Sturmian bounds for H₇⁶⁺ as a pentagonal umbrella

Nucleus 1 (charge 1) is at (0,0,0); nuclei 2–6 (charge 1) are at height z = −1.25, 2.125 from the z axis, at azimuths 0°, 72°, …, 288°; nucleus 7 (charge 1) is at (0,0,2). They are held fixed. An electron in ℝ³, at distances r₁, …, r₇ from them, has H = −½Δ − 1/r₁ − … − 1/r₇ in atomic units. We enclose its ground energy E.

Bounds are rounded outwards (lower ones down, upper ones up), and the ratios Mv/v up for E's lower bound and down for its upper one. Gaps and percentages of −E come from the printed bounds.

The point group C₅v makes the sites within {2–6} equivalent. The table gives the distances Rᵢⱼ, the potential of the other charges Zⱼ, and ⟨H⟩ (rounded up) in each nucleus's own 1s orbital. Distances, overlaps and matrices are shown rounded, but used unrounded.
site | to 1 | to 2 | to 3 | to 4 | to 5 | to 6 | to 7 | Σ Zⱼ/Rᵢⱼ | 1s energy
1 | 0 | 2.47 | 2.47 | 2.47 | 2.47 | 2.47 | 2 | 2.53 | −2.94
2 | 2.47 | 0 | 2.50 | 4.04 | 4.04 | 2.50 | 3.88 | 1.96 | −2.42
7 | 2 | 3.88 | 3.88 | 3.88 | 3.88 | 3.88 | 0 | 1.79 | −2.25
Site 1 gives E ≤ −2.94, and merging all 7 units of charge gives E ≥ −24.5.

In the inner product of −½Δ + k²/2, k/rᵢ = Σₙ Pᵢₙ/n, where Pᵢₙ projects on the n² Sturmians of shell n about site i (hydrogen orbitals, all with exponent k). So H ≥ −k²/2 exactly when K = Σ ZᵢPᵢₙ/n is at most k (Birman–Schwinger). Past shell N, replacing 1/n by 1/(N+1) raises K and gives a lower bound on E, while replacing it by 0 gives an upper bound. As Σₙ Pᵢₙ = 1, either leaves a finite matrix.

For N = 1, K ≤ 3.5 + ½Σ ZᵢPᵢ₁, and that sum's nonzero eigenvalues are those of Mᵢⱼ = S(Rᵢⱼ)Zⱼ, with the overlap S(R) = (1+kR)e^(−kR). For a positive v, the top one lies between the least and greatest (Mv)ᵢ/vᵢ (Collatz–Wielandt). At k = 4.1, S(2) = 0.0025 and the rest are under 0.0005. With v = 1 the greatest ratio is 1.005. So K ≤ 3.5 + 1.005/2 ≤ 4.1, and E ≥ −8.405.
For the upper bound, K ≥ Σ ZᵢPᵢ₁. At k = 1.45, S(2) = 0.215, S(2.47) = 0.128, S(2.50) = 0.124, S(3.88) = 0.024 and S(4.04) = 0.020. Here are M, with its columns summed over equivalent sites, and a v:
M | 1 | 2–6 | 7 | v | Mv/v
1 | 1 | 0.641 | 0.215 | 5 | 1.513
2 | 0.128 | 1.286 | 0.024 | 3 | 1.523
7 | 0.215 | 0.119 | 1 | 3 | 1.476
So K reaches 1.476 ≥ 1.45, and E ≤ −1.05125.

More shells, with k tuned, give these bounds in interval arithmetic. Only functions invariant under C₅v are needed, as the ground state is positive.
N | functions | tail 7/(N+1) | lower | upper | gap/(−E) | time
1 | 3 | 7/2 | −8.01 | −1.09 | 226% | 20 ms
2 | 10 | 7/3 | −4.56 | −1.65 | 95% | 10 ms
3 | 22 | 7/4 | −3.41 | −2.24 | 38% | 10 ms
4 | 40 | 7/5 | −3.15 | −2.72 | 14% | 20 ms
6 | 100 | 1 | −3.076 | −3.031 | 1.5% | 20 ms
8 | 204 | 7/9 | −3.065 | −3.044 | 0.69% | 50 ms
12 | 582 | 7/13 | −3.0594 | −3.0535 | 0.19% | 0.3 s
16 | 1264 | 7/17 | −3.0582 | −3.0556 | 0.085% | 1.4 s
18 | 1748 | 7/19 | −3.0579 | −3.0560 | 0.062% | 3.1 s
From N = 12 to 18 the gap falls like N^−2.8. The upper bound passes site 1's −2.94 by N = 6. An uncertified Ritz calculation in 337 Gaussians gives −3.0571.

A cut only misprices the weight beyond it. Here, uncertified, are the N = 18 trial state's weights ⟨Pᵢₙ⟩ in percent, the Gaussians' ⟨1/rᵢ⟩ = −∂E/∂Zᵢ, and the same derivative of the N = 2 lower bound.
site | n=1 | 2 | 3 | 4 | 5 | 6 | n>6 | ⟨1/rᵢ⟩ | at N=2
1 | 43.5 | 34.4 | 15.3 | 5.0 | 0.8 | 0.2 | 0.8 | 0.992 | 1.87
2 | 3.6 | 10.2 | 24.2 | 33.0 | 20.5 | 4.7 | 3.8 | 0.446 | 1.09
7 | 2.2 | 8.1 | 23.0 | 34.7 | 23.3 | 5.6 | 3.1 | 0.419 | 1.44
So ⟨−½Δ⟩ ≈ −3.057 + 0.992 + 5×0.446 + 0.419 ≈ 0.58. Cutting only some sites from 12 shells to 2 drops the lower bound from −3.060 to −4.171 for {2–6} (36% of −E), −3.191 for {7} (4.3%) and −3.074 for {1} (0.46%).

Taking one nucleus away, with the others fixed, releases its repulsion less the rise in E:
removed | N | new E | repulsion lost | net energy released
1 | 16 | [−2.3422, −2.3393] | [2.5280, 2.5281] | [1.8094, 1.8143]
2 | 9 | [−2.665, −2.652] | [1.9585, 1.9586] | [1.552, 1.568]
7 | 16 | [−2.6790, −2.6767] | [1.7876, 1.7877] | [1.4064, 1.4107]
Losing nucleus 1 provably releases most among these.